Temple's inequality for a quartic potential with a 1/r⁴ core in five dimensions

(a) A particle in five dimensions has H = −∇² + V with V = r⁴/2 + 1/(2r⁴) (ħ²/2m = 1). E₀ is its lowest energy. Enclose E₀ from the mean and variance of H in simple states, with a proved bound on the next level.
(b) As in (a), with V = r⁴ + 1/(2r⁴).
(c) As in (a), with V = 9r⁴ + 1/(2r⁴).

Bounds are rounded outwards (lower ones down, upper ones up), and energy variances are rounded up. Gaps and percentages come from the rounded numbers as printed.

(a) The ground state has no node, so work among radial states. Here ∇²ψ = ψ″ + 4ψ′/r, with weight r⁴.

Let E₁ be the next level in this sector. The isotonic potential V₀ = 4r² + 4/r² has levels eₙ = 2(4n + 7). Since
  r⁴(V − V₀ + 9) = r⁸/2 − 4r⁶ + 9r⁴ − 4r² + 1/2 = (1/2)(r⁴ − 4r² + 1)² ≥ 0
min–max gives E₁ ≥ 22 − 9 = 13.

If E₁ ≥ ρ, then (H − E₀)(H − ρ) ≥ 0, so a state of mean energy η < ρ and variance σ² gives Temple's bounds η − σ²/(ρ − η) ≤ E₀ ≤ η. Take ρ = 13.

For ψ = φ = r^(11/6) e^(−r²), (H − 52/3)ψ = (r⁴/2 − 4r² − 319/(36r²) + 1/(2r⁴))φ. Averaging over the normalized φ², ⟨rⁿ⁺²⟩/⟨rⁿ⟩ = (3n + 26)/12, so ⟨1/r⁸⟩ = 162/35, ⟨1/r⁶⟩ = 27/35, ⟨1/r⁴⟩ = 18/35, ⟨1/r²⟩ = 3/5, ⟨r²⟩ = 13/6, ⟨r⁴⟩ = 52/9, ⟨r⁶⟩ = 494/27 and ⟨r⁸⟩ = 5434/81. Then
  (ψ, (H − 52/3)ψ) = ⟨r⁴/2 − 4r² − 319/(36r²) + 1/(2r⁴)⟩ = 26/9 − 26/3 − 319/60 + 9/35 = −2731/252
  ‖(H − 52/3)ψ‖² = ⟨r⁸/4 − 4r⁶ + 16r⁴ − 319r²/36 + 1285/18 − 4/r² + 101761/(1296r⁴) − 319/(36r⁶) + 1/(4r⁸)⟩ = 2717/162 − 1976/27 + 832/9 − 4147/216 + 1285/18 − 12/5 + 101761/2520 − 957/140 + 81/70 = 48812/405
so η = 52/3 − 2731/252 = 1637/252 and σ² = 48812/405 − (2731/252)² < 3.08. Thus E₀ ≥ 1637/252 − 3.08/(13 − 1637/252) > 6.02.

So 6.02 ≤ E₀ ≤ 6.50, a gap of 9.1% of the zero-point energy (5.26). Numerically (uncertified) E₀ ≈ 6.256. On the same scale the lower bound misses it by 4.5%, and the upper by 4.6%. By Eckart's inequality this state has a squared overlap of at least (ρ − η)/(ρ − E₀) ≥ (1639/252)/(13 − 6.02) ≥ 0.931 with the true one.

(b) The isotonic potential V₀ = 25r²/4 + 4/r² has levels eₙ = (5/2)(4n + 7). Since
  r⁴(V − V₀ + 89/8) = r⁸ − 25r⁶/4 + 89r⁴/8 − 4r² + 1/2 = (r⁴ − 25r²/8 + 2/3)² + 5r⁴/192 + r²/6 + 1/18 ≥ 0
min–max gives E₁ ≥ 55/2 − 89/8 = 131/8.

Take ρ = 131/8.

For ψ = φ = r² e^(−3r²/2), (H − 27)ψ = (r⁴ − 9r² − 10/r² + 1/(2r⁴))φ. Averaging over the normalized φ², ⟨rⁿ⁺²⟩/⟨rⁿ⟩ = (n + 9)/6, so ⟨1/r⁸⟩ = 432/35, ⟨1/r⁶⟩ = 72/35, ⟨1/r⁴⟩ = 36/35, ⟨1/r²⟩ = 6/7, ⟨r²⟩ = 3/2, ⟨r⁴⟩ = 11/4, ⟨r⁶⟩ = 143/24 and ⟨r⁸⟩ = 715/48. Then
  (ψ, (H − 27)ψ) = ⟨r⁴ − 9r² − 10/r² + 1/(2r⁴)⟩ = 11/4 − 27/2 − 60/7 + 18/35 = −2633/140
  ‖(H − 27)ψ‖² = ⟨r⁸ − 18r⁶ + 81r⁴ − 20r² + 181 − 9/r² + 100/r⁴ − 10/r⁶ + 1/(4r⁸)⟩ = 715/48 − 429/4 + 891/4 − 30 + 181 − 54/7 + 720/7 − 144/7 + 108/35 = 603209/1680
so η = 27 − 2633/140 = 1147/140 and σ² = 603209/1680 − (2633/140)² < 5.35. Thus E₀ ≥ 1147/140 − 5.35/(131/8 − 1147/140) > 7.53.

So 7.53 ≤ E₀ ≤ 8.20, a gap of 10% of the zero-point energy (6.61). Numerically (uncertified) E₀ ≈ 8.025. On the same scale the lower bound misses it by 7.5%, and the upper by 2.6%. By Eckart's inequality this state has a squared overlap of at least (ρ − η)/(ρ − E₀) ≥ (2291/280)/(131/8 − 7.53) ≥ 0.925 with the true one.

(c) The isotonic potential V₀ = 121r²/4 + 27/(4r²) has levels eₙ = (11/2)(4n + 8). Since
  r⁴(V − V₀ + 30) = 9r⁸ − 121r⁶/4 + 30r⁴ − 27r²/4 + 1/2 = 9(r⁴ − 121r²/72 + 1/5)² + (7/8)(r² − 2/5)² + 307r⁴/2880 ≥ 0
min–max gives E₁ ≥ 66 − 30 = 36.

Take ρ = 36.

For ψ = φ = r^(5/2) e^(−3r²), (H − 60)ψ = (9r⁴ − 36r² − 55/(4r²) + 1/(2r⁴))φ. Averaging over the normalized φ², ⟨rⁿ⁺²⟩/⟨rⁿ⟩ = (n + 10)/12, so ⟨1/r⁸⟩ = 54, ⟨1/r⁶⟩ = 9, ⟨1/r⁴⟩ = 3, ⟨1/r²⟩ = 3/2, ⟨r²⟩ = 5/6, ⟨r⁴⟩ = 5/6, ⟨r⁶⟩ = 35/36 and ⟨r⁸⟩ = 35/27. Then
  (ψ, (H − 60)ψ) = ⟨9r⁴ − 36r² − 55/(4r²) + 1/(2r⁴)⟩ = 15/2 − 30 − 165/8 + 3/2 = −333/8
  ‖(H − 60)ψ‖² = ⟨81r⁸ − 648r⁶ + 1296r⁴ − 495r²/2 + 999 − 36/r² + 3025/(16r⁴) − 55/(4r⁶) + 1/(4r⁸)⟩ = 105 − 630 + 1080 − 825/4 + 999 − 54 + 9075/16 − 495/4 + 27/2 = 28011/16
so η = 60 − 333/8 = 147/8 and σ² = 28011/16 − (333/8)² = 1155/64. Thus E₀ ≥ 147/8 − (1155/64)/(36 − 147/8) = 1631/94 > 17.35.

So 17.35 ≤ E₀ ≤ 18.38, a gap of 7.5% of the zero-point energy (13.7). Numerically (uncertified) E₀ ≈ 17.971. On the same scale the lower bound misses it by 4.5%, and the upper by 3.0%. By Eckart's inequality this state has a squared overlap of at least (ρ − η)/(ρ − E₀) ≥ (141/8)/(36 − 17.35) ≥ 0.945 with the true one.